Ising model on the spinel cation lattice, with J₁, J₂, W and h

The infinite spinel cation lattice has sites (1,1,−3), (3,−1,−1) of type A and (0,0,0), (2,2,0), (2,0,2), (0,2,2) of type B, repeated with periods (4,4,0), (4,0,4) and (0,4,4), with metric R² = x² + y² + z². Each site has a spin σ = ±1, and H = Σ J σᵢσⱼ + Σ W σᵢσⱼσₖ − Σ h σᵢ, counting each pair once, with couplings labelled by symmetry class. W acts on every image of the equilateral triangle (0,0,0), (2,2,0), (2,0,2) (4/3 per site).

class | R² | example | pairs per site
1 | 8 | (0,0,0) to (2,2,0), B–B | 2
2 | 11 | (−3,1,1) to (0,0,0), A–B | 4

Bound the ground-state energy per site, E₀, for (J₁, J₂, W, h) = (−3, −3, 2, 2), (6, 3, −1, 30) and (4, 2, 1, 4).

With spatial averages M = ⟨σ⟩, C = ⟨σᵢσⱼ⟩ and T = ⟨σᵢσⱼσₖ⟩, the energy per site is E = 2J₁C₁ + 4J₂C₂ + (4/3)WT − (1/3)hM_A − (2/3)hM_B. An inequality that holds in every state of a small cluster can be averaged over all the cluster's symmetry images. That makes it a linear constraint on these moments in any configuration, periodic or not. Below, a, b, c, … are the values on a cluster's sites, in order, and brackets give the classes of their pairs. Each step adds a constraint that the last optimum violates, and minimizes E again. The steps were picked from a wider search, with the final certificate known.

For (−3, −3, 2, 2), E = −(2/3)M_A − (4/3)M_B − 6C₁ − 12C₂ + (8/3)T. Term by term, E ≥ −68/3 at the moments (M_A, M_B, C₁, C₂, T) = (1, 1, 1, 1, −1).
On the equilateral triangle a (0,0,0), b (2,2,0), c (2,0,2) [types BBB], add these lines, whose means follow the arrows:
  −(a + b + c) → −3M_B
  −(ab + ac + bc) → −3C₁
  3abc → 3T
Over 2³ states the least sum is −3, so L₁ = 1 − M_B − C₁ + T ≥ 0. It was −2 at the last optimum; now linear programming gives E ≥ −20 at (1, −1, 1, 1, −1).
On (0,0,0), (−3,1,1) [types BA; in class 2], L₂ = ⟨(1+a)(1−b)⟩ = 1 − M_A + M_B − C₂ ≥ 0. It was −2; now E ≥ −56/3 at (−1, −1, 1, 1, −1).
The certificate is E + 56/3 = 2L₁ + (2/3)L₂ + 4(1 − C₁) + (34/3)(1 − C₂) + (2/3)(1 + T), in which no term is negative. From above, a search of periodic cells suggests σ = −1 everywhere. Per cell 0 of 12 and 0 of 24 pairs are antiparallel, which matches the optimum, so E₀ = −56/3.
Relative to the ordering energy (a uniformly random configuration’s energy minus this one’s), 56/3, the gap went 21%, 7.1%, 0, and dropping one constraint reopens it to 21% (L₁) or 7.1% (L₂). For general couplings the multipliers are h on L₁, h/3 on L₂, −2J₁ − h on (1 − C₁), (−12J₂ − h)/3 on (1 − C₂) and (4W − 3h)/3 on (1 + T). Varying h alone, the proof holds for 0 ≤ h ≤ 8/3. Above 8/3 the structure is beaten by σ = +1 everywhere, with moments (1, 1, 1, 1, 1).

For (6, 3, −1, 30), E = −10M_A − 20M_B + 12C₁ + 12C₂ − (4/3)T. With L₁ and L₂, E ≥ −166/3 at (1, 1, −1, −1, 1).
On the sites of L₂, L₃ = ⟨(1−a)(1−b)⟩ = 1 − M_A − M_B + C₂ ≥ 0. It was −2; now E ≥ −106/3 at (−1, 1, −1, −1, 1).
On (0,0,0), (2,2,0) [types BB; in class 1], L₄ = ⟨(1−a)(1−b)⟩ = 1 − 2M_B + C₁ ≥ 0. It was −2; now E ≥ −76/3 at (0, 0, −1, −1, 1).
On the equilateral triangle a (0,0,0), b (2,2,0), c (2,0,2) [types BBB; all pairs in class 1], ⟨(a+b+c)²⟩ = 3 + 6C₁ ≥ 1, as the sum is odd, so L₅ = 1 + 3C₁ ≥ 0. It was −2; now E ≥ −62/3 at (−1/3, 1/3, −1/3, −1, 1).
On (0,0,0), (−3,1,1), (0,2,2) [types BAB; ac in class 1; ab, bc in 2], (a+b+c)² ≥ 1 gives L₆ = 1 + C₁ + 2C₂ ≥ 0. It was −4/3; now E ≥ −58/3 at (1/3, 1/3, −1/3, −1/3, 1).
On (0,0,0), (2,2,0), (2,0,2) [types BBB; all pairs in class 1; abc in T], L₇ = ⟨(1−a)(1−b)(1−c)⟩ = 1 − 3M_B + 3C₁ − T ≥ 0. It was −2; now E ≥ −50/3 at (1/3, 1/3, −1/3, −1/3, −1).
On the tetrahedron a (3,−1,−1), b (0,0,0), c (2,2,0), d (2,0,2) [types ABBB; bc, bd, cd in 1; ab, ac, ad in 2], ⟨(a+b+c+d−1)²⟩ = 5 − 2M_A − 6M_B + 6C₁ + 6C₂ ≥ 1, so L₈ = 2 − M_A − 3M_B + 3C₁ + 3C₂ ≥ 0. It was −4/3; now E ≥ −46/3 at (1, 1/3, −1/3, 1/3, −1).
On the regular tetrahedron a (0,0,0), b (2,2,0), c (2,0,2), d (0,2,2) [types BBBB; all pairs in class 1], ⟨(a+b+c+d−1)²⟩ = 5 − 8M_B + 12C₁ ≥ 1, so L₉ = 1 − 2M_B + 3C₁ ≥ 0. It was −2/3; now E ≥ −43/3 at (1/2, 1/2, 0, 0, −1/2).
On (3,−1,−1), (0,0,0), (3,3,3) [types ABA; ab in 2; bc in a further class 5′, with R² = 27; ac in a further class 6, with R² = 32], (a+b−c)² ≥ 1 gives 1 + C₂ − C₅′ − C₆ ≥ 0. On a (3,−1,−1), b (0,0,0), c (2,2,0), d (2,0,2), e (0,2,2) [types ABBBB; bc, bd, be, cd, ce, de in 1; ab, ac, ad in 2; ae in 5′], ⟨(a+b+c+d+e−2)²⟩ = 9 − 4M_A − 16M_B + 12C₁ + 6C₂ + 2C₅′ ≥ 1, so 4 − 2M_A − 8M_B + 6C₁ + 3C₂ + C₅′ ≥ 0. On a (1,1,−3), b (3,−1,−1), c (−1,3,−1), d (0,0,0), e (2,2,0) [types AAABB; de in 1; ad, ae, bd, be, cd, ce in 2; ab, ac in a further class 3, with R² = 12; bc in 6], ⟨(a+b+c+d+e−2)²⟩ = 9 − 12M_A − 8M_B + 2C₁ + 12C₂ + 4C₃ + 2C₆ ≥ 1, so 4 − 6M_A − 4M_B + C₁ + 6C₂ + 2C₃ + C₆ ≥ 0. On the centred tetrahedron a (5,−3,−3), b (1,1,−3), c (3,−1,−1), d (1,−3,1), e (5,1,1) [types AAAAA; ac, bc, cd, ce in 3; ab, ad, ae, bd, be, de in 6], ⟨(a+b−c+d+e−2)²⟩ = 9 − 12M_A − 8C₃ + 12C₆ ≥ 1, so 2 − 3M_A − 2C₃ + 3C₆ ≥ 0. Adding these four with weights 4, 4, 1 and 1 cancels C₃, C₅′ and C₆ and leaves L₁₀ = 26 − 17M_A − 36M_B + 25C₁ + 22C₂ ≥ 0. It was −1/2; now E ≥ −298/21 at (5/7, 2/7, −1/7, 0, −2/7).
The certificate is E + 298/21 = (34/7)L₃ + (4/3)L₇ + (2/7)L₈ + (2/7)L₁₀. Take σ = −1 only at (1,1,−3), (6,0,−2), (0,6,−2), (2,−6,0), (−2,−2,0), (4,4,0), (−2,6,0), (4,−2,2), (2,0,2), (0,2,2), (−5,3,3), (−2,0,6), with periods (8,−4,4), (4,8,−4), (−4,4,8) (42-site cell). Per cell 48 of 84 and 84 of 168 pairs are antiparallel, which matches the optimum, so E₀ = −298/21.
Relative to the ordering energy, 298/21, the gap went 290%, 149%, 79%, 46%, 36%, 17%, 8.1%, 1.0%, 0, and dropping one constraint reopens it to 29% (L₃), 14% (L₇), 1.5% (L₈) or 1.0% (L₁₀). The simpler choice of σ = −1 only where z ≡ 0 mod 4 (6-site cell) has moments (1, 0, −1/3, 0, 0), so the certificate's nonzero term is L₁₀ = 2/3, and it lies (2/7)·(2/3) = 4/21 above the lower bound.

For (4, 2, 1, 4), E = −(4/3)M_A − (8/3)M_B + 8C₁ + 8C₂ + (4/3)T. With L₁ to L₁₀, E ≥ −64/9 at (1, −1/3, −1/3, −1/3, −1).
On the tetrahedron a (3,−1,−1), b (0,0,0), c (2,2,0), d (2,0,2) [types ABBB], add:
  −2a → −2M_A
  −(b + c + d) → −3M_B
  bc + bd + cd → 3C₁
  2(ab + ac + ad) → 6C₂
  bcd → T
Over 2⁴ states the least sum is −3, so L₁₁ = 3 − 2M_A − 3M_B + 3C₁ + 6C₂ + T ≥ 0. It was −2; now E ≥ −6 at (−1/2, 0, −1/3, −1/3, −1).
On (3,−1,−1), (0,0,0), (3,3,3) [types ABA; ab in 2; bc in 5′; ac in 6], (a+b−c)² ≥ 1 gives 1 + C₂ − C₅′ − C₆ ≥ 0. On a (3,−1,−1), b (0,0,0), c (2,2,0), d (2,0,2), e (0,2,2) [types ABBBB; bc, bd, be, cd, ce, de in 1; ab, ac, ad in 2; ae in 5′], ⟨(a+b+c+d+e)²⟩ = 5 + 12C₁ + 6C₂ + 2C₅′ ≥ 1, so 2 + 6C₁ + 3C₂ + C₅′ ≥ 0. On a (1,1,−3), b (3,−1,−1), c (−1,3,−1), d (0,0,0), e (2,2,0) [types AAABB; de in 1; ad, ae, bd, be, cd, ce in 2; ab, ac in 3; bc in 6], ⟨(a+b+c+d+e)²⟩ = 5 + 2C₁ + 12C₂ + 4C₃ + 2C₆ ≥ 1, so 2 + C₁ + 6C₂ + 2C₃ + C₆ ≥ 0. On the centred tetrahedron a (5,−3,−3), b (1,1,−3), c (3,−1,−1), d (1,−3,1), e (5,1,1) [types AAAAA; ac, bc, cd, ce in 3; ab, ad, ae, bd, be, de in 6], ⟨(a+b−c+d+e)²⟩ = 5 − 8C₃ + 12C₆ ≥ 1, so 1 − 2C₃ + 3C₆ ≥ 0. Adding these four with weights 4, 4, 1 and 1 cancels C₃, C₅′ and C₆ and leaves L₁₂ = 15 + 25C₁ + 22C₂ ≥ 0. It was −2/3; now E ≥ −194/33 at (−9/22, 0, −1/3, −10/33, −1).
On the regular tetrahedron a (0,0,0), b (2,2,0), c (2,0,2), d (0,2,2) [types BBBB], add:
  a + b + c + d → 4M_B
  2(ab + ac + ad + bc + bd + cd) → 12C₁
  3(abc + abd + acd + bcd) → 12T
Over 2⁴ states the least sum is −4, so L₁₃ = 1 + M_B + 3C₁ + 3T ≥ 0. It was −3; now E ≥ −110/21 at (−1/7, 1/14, −2/7, −5/14, −1/14).
On a cluster of 18 sites, optimized weights (not listed), checked on all 2¹⁸ states, give L₁₄ = 17 + 4M_A − M_B + 23C₁ + 30C₂ − 5T ≥ 0. It was −4/7; now E ≥ −533/102 at (−1/34, 5/136, −21/68, −45/136, −5/136).
The certificate is E + 533/102 = (463/816)L₈ + (41/96)L₁₁ + (19/136)L₁₂ + (553/1632)L₁₃ + (3/136)L₁₄. Take σ = −1 only at (2,0,−6), (3,3,−5), (0,−4,−4), (−4,0,−4), (−2,2,−4), (1,1,−3), (5,5,−3), (2,−4,−2), (6,0,−2), (2,4,−2), (0,6,−2), (−5,−1,−1), (3,−1,−1), (7,3,−1), (2,−6,0), (−2,−2,0), (0,0,0), (−4,4,0), (6,6,0), (5,1,1), (1,5,1), (0,−6,2), (−2,−4,2), (6,−4,2), (4,−2,2), (−6,0,2), (0,2,2), (8,2,2), (−4,6,2), (4,6,2), (3,3,3), (−1,7,3), (2,−2,4), (−4,0,4), (−2,2,4), (−3,5,5), (1,9,5), (2,−4,6), (6,0,6), (4,2,6), (2,4,6), (−1,3,7), (0,0,8), (1,5,9), with periods (8,8,8), (8,−8,8), (−8,8,8) (96-site cell). Per cell 124 of 192 and 244 of 384 pairs are antiparallel, and the moments are (1/8, 1/16, −7/24, −13/48, −1/16), so −533/102 ≤ E₀ ≤ −59/12. The gap, (19/136)·(7/4) + (3/136)·(35/12) = 21/68, comes from L₁₂ = 7/4 and L₁₄ = 35/12. The search did not close it.
Relative to the ordering energy, 59/12, the gap went 45%, 22%, 20%, 6.5%, 6.3%, and dropping one constraint widens it to 13% (L₁₁), 7.2% (L₁₂), 20% (L₁₃) or 6.5% (L₁₄). Dropping just L₈ costs nothing. The simpler choice of σ = −1 only at (3,−1,−1), (−2,−2,0), (5,1,1), (−6,0,2), (2,0,2), (0,2,2), (0,4,4), (0,0,8), with periods (4,0,4), (0,8,0), (−4,4,8) (18-site cell) has moments (1/3, 0, −1/3, −2/9, 0), so the certificate's nonzero terms are L₁₂ = 16/9 and L₁₄ = 4, and it lies (19/136)·(16/9) + (3/136)·4 = 103/306 above the lower bound.

The searches whose results were kept took 3 s.